The hyperfine ground state of a trapped electron with 46 nuclei

A spin 1/2, S₁, has H = Σ A S₁·I (model values, MHz) with 6 × ³⁹K (I = 3/2, A = 50), 8 × ³⁵Cl (I = 3/2, A = 20), 8 × ³⁹K (I = 3/2, A = 15) and 24 × ²³Na (I = 3/2, A = 10). Bound the lowest energy E₀.

Bounds are rounded outwards (lower ones down, upper ones up), term by term in the sums for δ. Errors come from the printed bounds.

E₀ is at least the sum of the minima of H's parts, and for spins a ≤ b a dot product lies between −a(b+1) and ab. Nucleus by nucleus, E₀ ≥ −6×50×(1/2)×(3/2 + 1) − 8×20×(1/2)×(3/2 + 1) − 8×15×(1/2)×(3/2 + 1) − 24×10×(1/2)×(3/2 + 1) = −1025.

Call the groups' total spins S₂ to S₅. A star of bonds has no sign problem, so by Perron–Frobenius the ground state has each at its largest size, K = 6×3/2 = 9 for S₂, 8×3/2 = 12 for S₃, 8×3/2 = 12 for S₄ and 24×3/2 = 36 for S₅. Lieb–Mattis gives its total spin, S = |9 + 12 + 12 + 36 − 1/2| = 137/2. The collinear state gives E₀ ≤ −(1/2)×(50×9 + 20×12 + 15×12 + 10×36) = −615, and group by group E₀ ≥ −50×(1/2)×(9 + 1) − 20×(1/2)×(12 + 1) − 15×(1/2)×(12 + 1) − 10×(1/2)×(36 + 1) = −662.5.

Slice the couplings into nested layers, each with one coupling to a sum of spins S(…):
  30 S₁·S₂ ≥ −30×(1/2)×(9 + 1) = −150
  5 S₁·S(2,3) ≥ −5×(1/2)×(21 + 1) = −55
  5 S₁·S(2,3,4) ≥ −5×(1/2)×(33 + 1) = −85
  10 S₁·S(2,3,4,5) ≥ −10×(1/2)×(69 + 1) = −350
So E₀ ≥ −640.

For spin 1/2 and A > 0 the ground state has every group up and the central spin down, mixed with single flip-flops. Its energy is −ΣAK/2 − δ, where the secular equation reads δ = Σ A²K/(2ΣAK + 2δ − A). Here 2ΣAK = 2460 and A²K = 50²×9 = 22500, 20²×12 = 4800, 15²×12 = 2700, 10²×36 = 3600. The right side falls with δ, so upper and lower bounds alternate, starting from half the largest A:
  δ ≤ 25 gives δ ≥ 22500/2460 + 4800/2490 + 2700/2495 + 3600/2500 ≥ 9.14 + 1.92 + 1.08 + 1.44 = 13.58
  δ ≥ 13.58 gives δ ≤ 22500/2437.16 + 4800/2467.16 + 2700/2472.16 + 3600/2477.16 ≤ 9.24 + 1.95 + 1.1 + 1.46 = 13.75
  δ ≤ 13.75 gives δ ≥ 22500/2437.5 + 4800/2467.5 + 2700/2472.5 + 3600/2477.5 ≥ 9.23 + 1.945 + 1.092 + 1.453 = 13.72
  δ ≥ 13.72 gives δ ≤ 22500/2437.44 + 4800/2467.44 + 2700/2472.44 + 3600/2477.44 ≤ 9.231 + 1.946 + 1.093 + 1.454 = 13.724
So E₀ ≥ −(2460/4 + 13.724) = −628.724, and E₀ ≤ −628.72.

From above, couple spins of sizes a and b to c (a ⊗ b → c), step by step. In a coupled state Sᵢ acts as gᵢS(X) (projection theorem), with g = 1 at first. Joining X to Y adds the energy G times the product S(X)·S(Y), where G = Σ A gᵢgⱼ over the bonds between them:
  Align S(2,3,4,5) to 69: g = 3/23 for spin 9, 4/23 for spin 12 and 12/23 for spin 36.
  S₁ with S(2,3,4,5), 1/2 ⊗ 69 → 137/2: product (4760.75 − 0.75 − 4830)/2 = −35, G = 50×(3/23) + 20×(4/23) + 15×(4/23) + 10×(12/23) = 410/23, energy −14350/23.
So E₀ ≤ −14350/23, with S = 137/2.

Diagonalizing 5 states certifies −628.7215 ≤ E₀ ≤ −628.7214 MHz. Measured from the upper end, and relative to the 13.7214 that it gains below the collinear state, the errors are 2888% for nuclei, 246% for groups, 82% for layers, 0.019% for δ's lower bound on E₀ and 35% for the coupled state. At total Sᶻ = 137/2, ⟨Sᶻ⟩ ≈ −0.489 for S₁, 8.993 for S₂, 11.998 for S₃, 11.999 for S₄ and 35.999 for S₅.